Frustrating spins 1/2 and 1 on a pair of 5-rings joined through a linking site

Sites 1, 6 have spin s = 1; sites 2, 3, 4, 5, 7…11 have spin s = 1/2. H = Σ J Sᵢ·Sⱼ over 12 bonds:
J = 1 on 1–11, 2–3, 4–5, 6–11, 7–8, 9–10
J = −1 on 1–2, 1–5, 6–7, 6–10
J = x on 3–4, 8–9
As x rises from 0, bound the first point x* at which the ground state's total spin changes.

Bounds are rounded outwards (lower ones down, upper ones up), and the intercepts and slopes of the states' lines are rounded up. Percentages come from the printed bounds.

Write H = A + xB. For x ≤ 0, Lieb–Mattis applies to the sublattices {1,2,5,6,7,10} and {3,4,8,9,11}, of spins 2×1 + 4×1/2 = 4 and 5×1/2 = 5/2, so S = 3/2. Let E be the lowest energy with S = 3/2, and F that of the other 6 sectors. Certified diagonalization (<0.1 s) gives, at x = 0:
S | multiplets | energy ≥ | slope ⟨B⟩ ≤
1/2 | 207 | −5.091 | 0.271
3/2 | 290 | −5.499 | 0.251
5/2 | 236 | −4.803 | 0.378
7/2 | 128 | −4.055 | 0.485
9/2 | 46 | −3.242 | 0.500
The 2 sectors left out have energy ≥ −2.395.

Split B into solvable pieces:
  S₃·S₄ ≥ −(1/2)×(1/2 + 1) = −0.75; likewise S₈·S₉
So B ≥ −2×0.75 = −1.5. By Weyl, F ≥ −5.091 − 1.5x while E's state at x = 0 gives E ≤ −5.498 + 0.251x, so x* ≥ 0.407/1.751 ≥ 0.232.

E and F are concave, so they lie above their chords and below their states' lines ⟨A⟩ + x⟨B⟩. The spin holds while one of E's lines is under F's chords, and has changed once one of F's lines is under E's chords. A coarse scan first finds the spin changed at x = 1.5, so start there.
x = 1.5: E ≥ −5.508 with line −4.926 − 0.387x, and F ≥ −5.832 (S = 7/2) with line −3.692 − 1.425x.
  −5.498 + 0.251x minus F's chord is −0.407 at 0 and 0.7105 at 1.5, so x* ≥ 1.5×0.407/1.1175 ≥ 0.54.
  −3.692 − 1.425x minus E's chord is 1.807 at 0 and −0.3215 at 1.5, so x* ≤ 1.5×1.807/2.1285 ≤ 1.28.
x = 1: E ≥ −5.392 with line −5.302 − 0.088x, and F ≥ −5.258 (S = 5/2) with line −4.515 − 0.741x.
  [0, 1] is safe: at worst, at 1, −5.390 < −5.258.
  −5.302 − 0.088x minus F's chord is −0.132 at 1 and 0.398 at 1.5, so x* ≥ 1 + 0.5×0.132/0.53 ≥ 1.12.
  −3.692 − 1.425x minus E's chord is 0.275 at 1 and −0.3215 at 1.5, so x* ≤ 1 + 0.5×0.275/0.5965 ≤ 1.24.
x = 1.3: E ≥ −5.443 with line −5.105 − 0.259x, and F ≥ −5.548 (S = 7/2) with line −3.709 − 1.413x.
  −5.302 − 0.088x minus F's chord is −0.132 at 1 and 0.1316 at 1.3, so x* ≥ 1 + 0.3×0.132/0.2636 ≥ 1.150.
  −3.709 − 1.413x minus E's chord is 0.27 at 1 and −0.1029 at 1.3, so x* ≤ 1 + 0.3×0.27/0.3729 ≤ 1.218.
x = 1.2: E ≥ −5.42 with line −5.18 − 0.199x, and F ≥ −5.412 (S = 5/2) with line −4.445 − 0.805x.
  [1, 1.2] is safe: at worst, at 1.2, −5.418 < −5.412.
  −5.18 − 0.199x minus F's chord is −0.0068 at 1.2 and 0.1093 at 1.3, so x* ≥ 1.2 + 0.1×0.0068/0.1161 ≥ 1.2058.
  −3.709 − 1.413x minus E's chord is 0.0154 at 1.2 and −0.1029 at 1.3, so x* ≤ 1.2 + 0.1×0.0154/0.1183 ≤ 1.2131.
x = 1.215: E ≥ −5.423 with line −5.1703 − 0.2079x, and F ≥ −5.4279 (S = 7/2) with line −3.7173 − 1.4078x.
  −5.1703 − 0.2079x minus F's chord is −0.00778 at 1.2 and 0.0050015 at 1.215, so x* ≥ 1.2 + 0.015×0.00778/0.0127815 ≥ 1.2091.
  −3.7173 − 1.4078x minus E's chord is 0.01334 at 1.2 and −0.004777 at 1.215, so x* ≤ 1.2 + 0.015×0.01334/0.018117 ≤ 1.2111.

So 1.2091 ≤ x* ≤ 1.2111. The width is 0.17% of the lower end, and Weyl's bound reached 19% of that end. Classical spins start to cant near 0.333. Further diagonalization finds a ground state with S = 7/2 at x = 1.22, 1.5, 2, 3, 5 and 10.